Four estimates tested against bounds for the Ising model in a tilted field on an open chain of four sites

The bonds ⟨ij⟩ are 1–2, 2–3, 3–4. With Pauli matrices, H = Σ J ZᵢZⱼ − Σ h Xᵢ − Σ b Zᵢ. On which side of the lowest eigenvalue E₀ do the usual estimates from three moments of a state φ fall?
  (a) J = −1; h = 2; b = 1; φ is built from a configuration of lowest energy
  (b) J = −3; h = 2; b = 2; φ is spread over all configurations

Bounds are rounded outwards (lower ones down, upper ones up), while estimates and Ritz values are rounded to the nearest. Percentages come from the rounded numbers as printed.

(a) No off-diagonal element is positive, so by Perron–Frobenius some ground state is nonnegative and has every symmetry. Up to the site permutation (1 4)(2 3), the amplitudes (with their weights) are ψ₁ on ↑↑↑↑ (1), ψ₂ on ↓↑↑↑ (2), ψ₃ on ↑↓↑↑ (2), ψ₄ on ↓↓↑↑ (2), ψ₅ on ↓↑↓↑ (2), ψ₆ on ↓↑↑↓ (1), ψ₇ on ↑↓↓↑ (1), ψ₈ on ↓↓↓↑ (2), ψ₉ on ↓↓↑↓ (2), ψ₁₀ on ↓↓↓↓ (1). The weight w counts the configurations that share an amplitude. H is symmetric for the squared norm Σ wψ², and ⟨H⟩ = Σ wψ(Hψ)/Σ wψ². On the amplitudes, H acts as
  (Hψ)₁ = −7ψ₁ − 4ψ₂ − 4ψ₃
  (Hψ)₂ = −2ψ₁ − 3ψ₂ − 2ψ₄ − 2ψ₅ − 2ψ₆
  (Hψ)₃ = −2ψ₁ − ψ₃ − 2ψ₄ − 2ψ₅ − 2ψ₇
  (Hψ)₄ = −2ψ₂ − 2ψ₃ − ψ₄ − 2ψ₈ − 2ψ₉
  (Hψ)₅ = −2ψ₂ − 2ψ₃ + 3ψ₅ − 2ψ₈ − 2ψ₉
  (Hψ)₆ = −4ψ₂ + ψ₆ − 4ψ₉
  (Hψ)₇ = −4ψ₃ + ψ₇ − 4ψ₈
  (Hψ)₈ = −2ψ₄ − 2ψ₅ − 2ψ₇ + ψ₈ − 2ψ₁₀
  (Hψ)₉ = −2ψ₄ − 2ψ₅ − 2ψ₆ + 3ψ₉ − 2ψ₁₀
  (Hψ)₁₀ = −4ψ₈ − 4ψ₉ + ψ₁₀

φ = (1, 0, 0, 0, 0, 0, 0, 0, 0, 0) has Hφ = (−7, −2, −2, 0, 0, 0, 0, 0, 0, 0) and H²φ = (65, 20, 16, 8, 8, 8, 8, 0, 0, 0). Its means of H, H² and H³ are −7, 65, −599, so its energy is η = −7, with variance σ² = 16 and third central moment κ = 80. In the span of φ and Hφ, the Ritz values are η + y ± √(y² + σ²) with y = κ/(2σ²), here −9/2 ± √(25/4 + 16) ≈ −9.217, 0.217, and φ's squared overlap with the lower state is p = [1 + y/√(y² + σ²)]/2 ≈ 0.765.

For any positive ψ, the lowest level is a weighted average of the entry-by-entry ratios Hψ/ψ, as the overlap of ψ with that nonnegative ground state shows. So the least ratio is a lower bound (Barta), while ⟨H⟩ is an upper bound. ψ = (59, 26, 20, 13, 9, 12, 10, 7, 6, 5) gives Hψ = (−597, −264, −202, −131, −91, −116, −98, −67, −60, −47), with ratios of about −10.12, −10.15, −10.1, −10.08, −10.11, −9.67, −9.8, −9.57, −10, −9.4. The least gives E₀ ≥ −132/13 ≥ −10.1539, and ⟨H⟩ = (−35223 − 13728 − 8080 − 3406 − 1638 − 1392 − 980 − 938 − 720 − 235)/(3481 + 1352 + 800 + 338 + 162 + 144 + 100 + 98 + 72 + 25) = −535/53 ≤ −10.0943.

Hence −10.1539 ≤ E₀ ≤ −10.0943, a gap of 1.9% of the trial energy's depth below the best unsymmetrized configuration (at −7). Numerically (uncertified) E₀ ≈ −10.0962, so the lower bound has 97% of the slack.

Set against that enclosure, the estimates from φ (with the Ritz values and p unrounded) are
  Weinstein, η − σ: −11.000, below E₀
  Temple, η − σ²/(β − η) with the upper Ritz value for β: −9.217, above E₀
  Davidson, which multiplies the lower Ritz value's gain on η by 2 − p: −9.738, above E₀
  connected moments, η − σ⁴/κ: −10.200, below E₀
Temple's formula has returned the lower Ritz value, an upper bound: it needs a β that is at most the second level.

(b) Now
  (Hψ)₁ = −17ψ₁ − 4ψ₂ − 4ψ₃
  (Hψ)₂ = −2ψ₁ − 7ψ₂ − 2ψ₄ − 2ψ₅ − 2ψ₆
  (Hψ)₃ = −2ψ₁ − ψ₃ − 2ψ₄ − 2ψ₅ − 2ψ₇
  (Hψ)₄ = −2ψ₂ − 2ψ₃ − 3ψ₄ − 2ψ₈ − 2ψ₉
  (Hψ)₅ = −2ψ₂ − 2ψ₃ + 9ψ₅ − 2ψ₈ − 2ψ₉
  (Hψ)₆ = −4ψ₂ + 3ψ₆ − 4ψ₉
  (Hψ)₇ = −4ψ₃ + 3ψ₇ − 4ψ₈
  (Hψ)₈ = −2ψ₄ − 2ψ₅ − 2ψ₇ + ψ₈ − 2ψ₁₀
  (Hψ)₉ = −2ψ₄ − 2ψ₅ − 2ψ₆ + 7ψ₉ − 2ψ₁₀
  (Hψ)₁₀ = −4ψ₈ − 4ψ₉ − ψ₁₀

φ = (1, 1, 1, 1, 1, 1, 1, 1, 1, 1) has Hφ = (−25, −15, −9, −11, 1, −5, −5, −7, −1, −9) and H²φ = (521, 185, 89, 97, 73, 49, 49, 41, 41, 41). Its means of H, H² and H³ are −128/16, 1712/16, −23680/16, so η = −8, with σ² = 43 and κ = 64. The Ritz values are −312/43 ± √(1024/1849 + 43) ≈ −13.855, −0.656, and p ≈ 0.556.

ψ = (60, 12, 8, 3, 2, 3, 2, 1, 1, 1) gives Hψ = (−1100, −220, −142, −53, −26, −43, −30, −15, −11, −9), with ratios of about −18.33, −18.33, −17.75, −17.67, −13, −14.33, −15, −15, −11, −9. The least gives E₀ ≥ −55/3 ≥ −18.3334, and ⟨H⟩ = (−66000 − 5280 − 2272 − 318 − 104 − 129 − 60 − 30 − 22 − 9)/(3600 + 288 + 128 + 18 + 8 + 9 + 4 + 2 + 2 + 1) ≤ −18.2817.

Hence −18.3334 ≤ E₀ ≤ −18.2817, a gap of 4.0% of the trial energy's depth below the best unsymmetrized configuration (at −17). Numerically E₀ ≈ −18.2921, so the lower bound has 80% of the slack.

Set against that enclosure, the estimates from φ (with the Ritz values and p unrounded) are
  Weinstein: −14.557, above E₀
  Temple: −13.855, above E₀
  Davidson: −16.453, above E₀
  connected moments: −36.891, below E₀
Weinstein's interval η ± σ always holds some level, but here not the lowest.